Three-photon Rabi model with a Kerr term: which of two sectors lies lower

A doublet (σz = ±1, σ₊ = σ₋† = |↑⟩⟨↓|) couples to an untruncated oscillator a. In units of a's quantum,
H = a†a + 2.5σz + 0.02a†²a² + 0.02(a³ + a†³)(σ₊ + σ₋).
E₁ is the lowest energy among the states that H connects to |0,↓⟩ (no quanta), and E₂ the same for |1,↓⟩. Enclose E₂ − E₁.

Bounds are rounded outwards (lower ones down, upper ones up), and pivots are rounded down. Gaps come from the printed numbers.

First sector. a³σ₊ annihilates |0,↓⟩, and a†³σ₊ and a†³σ₋ alternately generate |0,↓⟩, |3,↑⟩, |6,↓⟩, |9,↑⟩, |12,↓⟩, …. In this chain d(n) = ⟨n|H|n⟩ and β(n) = ⟨n−1|H|n⟩², counting sites from 0.
|6j,↓⟩: d(2j) = 6j − 2.5 + 0.02(6j)(6j−1) = 0.72j² + 5.88j − 2.5, β(2j) = 0.0004(6j)(6j−1)(6j−2).
|6j+3,↑⟩: d(2j+1) = (6j+3) + 2.5 + 0.02(6j+3)(6j+2) = 0.72j² + 6.6j + 5.62, β(2j+1) = 0.0004(6j+3)(6j+2)(6j+1).
Thus d = −2.5, 5.62, 4.1, 12.94, 12.14, 21.7, 21.62, 31.9, … and β = 0, 0.0024, 0.048, 0.2016, 0.528, 1.092, 1.9584, 3.192, ….

Second sector. a³σ₊ annihilates |1,↓⟩, and a†³σ₊ and a†³σ₋ alternately generate |1,↓⟩, |4,↑⟩, |7,↓⟩, |10,↑⟩, |13,↓⟩, ….
|6j+1,↓⟩: d(2j) = (6j+1) − 2.5 + 0.02(6j+1)(6j) = 0.72j² + 6.12j − 1.5, β(2j) = 0.0004(6j+1)(6j)(6j−1).
|6j+4,↑⟩: d(2j+1) = (6j+4) + 2.5 + 0.02(6j+4)(6j+3) = 0.72j² + 6.84j + 6.74, β(2j+1) = 0.0004(6j+4)(6j+3)(6j+2).
Thus d = −1.5, 6.74, 5.34, 14.3, 13.62, 23.3, 23.34, 33.74, … and β = 0, 0.0096, 0.084, 0.288, 0.6864, 1.344, 2.3256, 3.696, ….

In the first sector, ψ = (100, −1) has Σψ² = 10001 and Σdψ² = −25000 + 5.62 = −24994.38, and the links subtract 2(100√0.0024) ≥ 9, so ⟨H⟩ ≤ (−24994.38 − 9)/10001 ≤ −2.5. For any weight q > 0, a link can lower the energy by at most qψ(n)² + (β/q)ψ(n−1)², by a completed square. So H ≥ diag R, with R(n) = d(n) − q(n) − β(n+1)/q(n+1) and q(0) = 0. In the second sector, q(2j) = 0.02(6j+1)(6j) and q(2j+1) = 0.02(6j+4)(6j+3) give
R(2j) = 0.72j² + 6.12j − 1.5 − 0.02(6j+1)(6j) − 0.02(6j+2) = 5.88j − 1.54,
R(2j+1) = 0.72j² + 6.84j + 6.74 − 0.02(6j+4)(6j+3) − 0.02(6j+5) = 5.88j + 6.4.
Beyond site 3, R(n) ≥ R(4) = 10.22 ≥ x = −1.503, so there the pivots of H − x, eliminated inwards by p(n) = d(n) − x − β(n+1)/p(n+1), are at least q(n). From q(4) = 3.12, rounding down:
p(3): 15.803 − 0.6864/3.12 → 15.583
p(2): 6.843 − 0.288/15.583 → 6.824
p(1): 8.243 − 0.084/6.824 → 8.23
p(0): 0.003 − 0.0096/8.23 → 0.001
All are positive, so E₂ ≥ −1.503 > −2.5 ≥ E₁.

Conversely, for E₂, ψ = (50, −1) has Σψ² = 2501 and Σdψ² = −3750 + 6.74 = −3743.26, and the links subtract 2(50√0.0096) ≥ 9.7, so ⟨H⟩ ≤ (−3743.26 − 9.7)/2501 ≤ −1.5. For E₁, q(2j) = 0.02(6j)(6j−1) and q(2j+1) = 0.02(6j+3)(6j+2) give
R(2j) = 0.72j² + 5.88j − 2.5 − 0.02(6j)(6j−1) − 0.02(6j+1) = 5.88j − 2.52,
R(2j+1) = 0.72j² + 6.6j + 5.62 − 0.02(6j+3)(6j+2) − 0.02(6j+4) = 5.88j + 5.42.
Beyond site 3, R(n) ≥ R(4) = 9.24 ≥ x = −2.502, and from q(4) = 2.64:
p(3): 15.442 − 0.528/2.64 → 15.242
p(2): 6.602 − 0.2016/15.242 → 6.588
p(1): 8.122 − 0.048/6.588 → 8.114
p(0): 0.002 − 0.0024/8.114 → 0.001
Hence 0.997 ≤ E₂ − E₁ ≤ −1.5 + 2.502 = 1.002.

With more digits, and the two gaps' sum relative to the splitting of about 0.999:
last site kept | E₁ | E₂ | both gaps/splitting | decided | time
1 | [−2.5002985, −2.5002955] | [−1.501180, −1.501164] | 1.9e-5 | yes | 10 ms
2 | [−2.5002958265, −2.5002958206] | [−1.501166664, −1.501166621] | 4.9e-8 | yes | 10 ms
3 | [−2.5002958212, −2.5002958211] | [−1.5011666265, −1.5011666264] | 2.0e-10 | yes | 10 ms
So 0.9991291946 ≤ E₂ − E₁ ≤ 0.9991291948 from the last row, against 1 without the coupling. The last row's upper states have ⟨a†a⟩ ≈ 1.10e-4 and ⟨σz⟩ ≈ −1.000, against ⟨a†a⟩ ≈ 1.00 and ⟨σz⟩ ≈ −1.000 (uncertified).

With the couplings scaled by λ:
λ | E₂ − E₁
0.25 | [0.9999, 1.0000]
0.5 | [0.9997, 0.9998]
0.75 | [0.9995, 0.9996]
1 | [0.9991, 0.9992]
1.25 | [0.9986, 0.9987]
1.5 | [0.9980, 0.9981]
2 | [0.9965, 0.9966]